A renormalized lower bound for the spin-½ Heisenberg chain with off-diagonal exchange

Each site n ∈ ℤ has a spin Sₙ of length ½ (ħ = 1), and

H = Σₙ [Sₙ·Sₙ₊₁ + SᶻₙSˣₙ₊₁ + SˣₙSᶻₙ₊₁].

Bound the ground-state energy per site, e, by consistent marginals that a matrix-product tensor compresses.

Bounds are rounded outwards (lower ones down, upper ones up). Gaps come from the printed numbers.

Turning every second spin by π about y makes the summand −SˣₙSˣₙ₊₁ + SʸₙSʸₙ₊₁ − SᶻₙSᶻₙ₊₁ − SᶻₙSˣₙ₊₁ − SˣₙSᶻₙ₊₁, and all below is in that frame. Take the matrix-product state with A(↑) = [[−5, 4], [4, 1]] and A(↓) = [[12, 2], [2, −2]]. On the entries 11, 12, 22 of a symmetric M, its transfer map M → ΣAMAᵀ is [[169, 8, 20], [4, −9, 0], [20, 0, 5]], with leading eigenvalue 171.58. Contracting with the fixed point [[0.893, 0.020], [0.020, 0.107]] (shown rounded) on both sides gives ⟨SˣₙSˣₙ₊₁⟩ = 0.13956, ⟨SʸₙSʸₙ₊₁⟩ = −0.05871, ⟨SᶻₙSᶻₙ₊₁⟩ = 0.15065, ⟨SᶻₙSˣₙ₊₁⟩ = 0.09086 and ⟨SˣₙSᶻₙ₊₁⟩ = 0.09086, so e ≤ −0.5306. Bond dimension χ = 16 gives e ≤ −0.531772. The best product state found has −0.500000, which puts the correlation energy at about 0.031772. Gaps to −0.531772, in brackets below, are fractions of that.

Minimizing the energy over density matrices of a window whose left and right marginals agree gives e ≥ −0.75001 on 2 sites (687%), −0.560 on 3 (89%), −0.560 on 4 (89%), −0.5387 on 5 (22%), −0.5387 on 6 (22%) and −0.5340 on 7 (7.0%), the last in 3 s.

Beyond six sites, keep only ω = (1⊗W⊗1)ρ(1⊗W⊗1)ᵀ, of side 4χ², where W sends the inner spins to the product of their matrices: ↑↑ → [[41, −16], [−16, 17]], ↑↓ → [[−52, −18], [50, 6]], ↓↑ → [[−52, 50], [−18, 6]], ↓↓ → [[148, 20], [20, 8]], and so on. If R and L multiply in one more spin's matrix on the right and on the left, the next length's ω′ ⪰ 0 has tr_right ω′ = (1⊗R)ω(1⊗R)ᵀ and tr_left ω′ = (L⊗1)ω(L⊗1)ᵀ. The true state meets all these conditions whatever the tensor, so each entry below is a lower bound on e. A column ends when it stalls, closes the gap or grows costly.

sites | side of ρ | the tensor above | a χ = 3 tensor with energy −0.531744 | a χ = 4 tensor with energy −0.531762
8 | 256 | −0.5340 (7.0%), 0.2 s | −0.5340 (7.0%), 0.6 s | −0.5340 (7.0%), 3 s
12 | 4096 | −0.5333 (4.8%), 0.4 s | −0.53210 (1.0%), 2 s | −0.53207 (0.94%), 14 s
16 | 65536 | −0.5333 (4.8%), 0.5 s | −0.53192 (0.47%), 3 s | −0.531844 (0.23%), 25 s
24 | 2²⁴ | not run | −0.53190 (0.40%), 5 s | −0.531820 (0.15%), 60 s
32 | 2³² | not run | −0.53190 (0.40%), 8 s | not run

Compression leaves a gap of 0.000048 at best in this table, 46 times smaller than the 0.002228 of seven full sites. A random χ = 2 tensor gives −0.5330 (3.9%) on 12 sites, which beats the tensor above there. Altogether −0.531820 ≤ e ≤ −0.531772. The lower bound comes from the table's entry for 24 sites and χ = 4, and the upper from the state with χ = 16, by separate certificates that are not printed.

uncertified mean, in the turned frame | optimum on 24 sites, χ = 4 | a trial state of large χ
SˣₙSˣₙ₊₁ | 0.1471 | 0.1470
SʸₙSʸₙ₊₁ | −0.0650 | −0.0647
SᶻₙSᶻₙ₊₁ | 0.1471 | 0.1470
SᶻₙSˣₙ₊₁ | 0.0864 | 0.0866
SˣₙSᶻₙ₊₁ | 0.0864 | 0.0866